Deep tunnelling of GeD₃ in (fluoromethyl)germane

The GeD₃ group of (fluoromethyl)germane (SMILES F[CH2][GeH3]) turns about its Ge–C bond. In cm⁻¹, on 2π-periodic functions,

H = −2.37 d²/dφ² + V, V = 511(1 − cos 3φ)/2.

V was fitted to MP2/def2-TZVPP energies along a relaxed scan, and F = 2.37 comes from the reduced moment of inertia; the rounded numbers define H.

The ground state, of energy E₀, has period 2π/3. The lowest level whose state gains a phase exp(2πi/3) over that angle lies higher by δ. Bound δ without subtracting two energies. All claims are about this model, not about experiment.

Bounds on E₀, δ and the integrals M and R are rounded outwards (lower ones down, upper ones up), but the tabulated q± and ψ± to the nearest. Ratios, percentages and bounds on δ come from the printed numbers.

Put θ = 3φ, let ψ be the ground state, and write M = ∫ψ² dθ and R = ∫ψ⁻² dθ over one period. Write the other state as fψ, with f(θ + 2π) = exp(2πi/3)f(θ). Then δ = min 21.33∫ψ²|f′|²/∫ψ²|f|². Over any period f changes by √3|f|, so by Cauchy–Schwarz 3|f|² ≤ R∫ψ²|f′|², and δ ≥ 63.99/(MR). Since it is one cosine, V rises all the way from θ = 0 to π, and ψ falls. Now try f = 1 + (exp(2πi/3) − 1)t, with t(θ) = R⁻¹∫₀^θ ψ⁻². It has |f|² = 1 − 3t(1 − t), and ψ²t ≤ θ/R up to π, so ∫ψ²|f|² ≥ M − 3π²/R and δ ≤ 63.99/(MR − 3π²).

A rough E₀ is enough. With c = cos θ, exp(2.3c) has local energy 142.6643 − 206.441c + 112.8357c² ≥ 48.2, which is Barta's lower bound. The state cos^8(θ/2) has ⟨c⟩ = 8/9 and energy 21.33·8²/60 + 511/18 ≈ 22.75 + 28.39. So 48.2 ≤ E₀ ≤ 51.2.

Start at the barrier top with ψ = 1, ψ′ = 0, and follow ψ″ = qψ, q = (V − E₀)/21.33, into the well. By Sturm's comparison a larger q makes ψ larger. On 6 steps of 30°, use q₊ = (max V − 48.2)/21.33 or q₋ = (min V − 51.2)/21.33, with values of ψ± at each step's end:

θ | V | q₋ | q₊ | ψ₋ | ψ₊
180° to 150° | 511.0 to 476.8 | 19.95 | 21.70 | 5.23 | 5.77
150° to 120° | 476.8 to 383.3 | 15.57 | 20.09 | 43.6 | 61.1
120° to 90° | 383.3 to 255.5 | 9.578 | 15.71 | 249 | 518
90° to 60° | 255.5 to 127.8 | 3.589 | 9.719 | 861 | 3000
60° to 30° | 127.8 to 34.2 | −0.7956 | 3.729 | 1650 | 10500
30° to 0° | 34.2 to 0.0 | −2.400 | −0.6549 | held | 20500

The first entries are cosh(4.467π/6) and cosh(4.658π/6). ψ₋ is held constant from the step on which it would turn down, since the true ψ keeps rising. Integrating exactly, M ≤ 2∫ψ₊² ≤ 3.17×10⁸ and R ≤ 2∫ψ₋⁻² ≤ 0.449, which already proves δ ≥ 4.49×10⁻⁷ cm⁻¹. The table refines the steps, and its starred rows use 50.83 ≤ E₀ ≤ 50.832, from 11 plane waves and a Schur complement.

steps | M | R | δ | upper/lower | time
6 | [4940000, 3.17×10⁸] | [0.429, 0.449] | [4.49×10⁻⁷, 3.02×10⁻⁵] | 67 | 1 ms
20 | [2.39×10⁷, 8.95×10⁷] | [0.4300, 0.4340] | [1.64×10⁻⁶, 6.23×10⁻⁶] | 3.8 | 2 ms
100 | [3.90×10⁷, 5.62×10⁷] | [0.4305, 0.4325] | [2.63×10⁻⁶, 3.82×10⁻⁶] | 1.45 | 7 ms
500 | [4.29×10⁷, 5.12×10⁷] | [0.4307, 0.4323] | [2.89×10⁻⁶, 3.47×10⁻⁶] | 1.20 | 40 ms
2500 | [4.37×10⁷, 5.02×10⁷] | [0.4307, 0.4322] | [2.94×10⁻⁶, 3.40×10⁻⁶] | 1.16 | 200 ms
2500* | [4.447×10⁷, 4.491×10⁷] | [0.432002, 0.432021] | [3.298×10⁻⁶, 3.331×10⁻⁶] | 1.010 | 200 ms
20000* | [4.4657×10⁷, 4.4715×10⁷] | [0.4320097, 0.4320128] | [3.3125×10⁻⁶, 3.3169×10⁻⁶] | 1.0013 | 1.5 s

At 2500 steps the rough E₀ accounts for 93% of ln(upper/lower). In the end E₀ is known to 0.002 cm⁻¹ and δ to 4.4×10⁻⁹, or 0.13% of itself; subtraction would need both levels to 11 digits (uncertified, it gives 3.3147×10⁻⁶). Half a tunnelling period of the GeD₃ group in (fluoromethyl)germane is about 5.0×10⁻⁶ s. Mathieu's deep-well formula 127.98·√(2/π)·s^(3/4)·exp(−4√s), with s = 511/21.33 ≈ 23.9569, gives 3.47×10⁻⁶, or 1.05 times the lower bound.

Gaps and ratios use the printed bounds unless stated. Intermediate decimals and uncertified values are each rounded from full precision. The final bounds are the row with 20000 steps, and the worked staircase is the first row.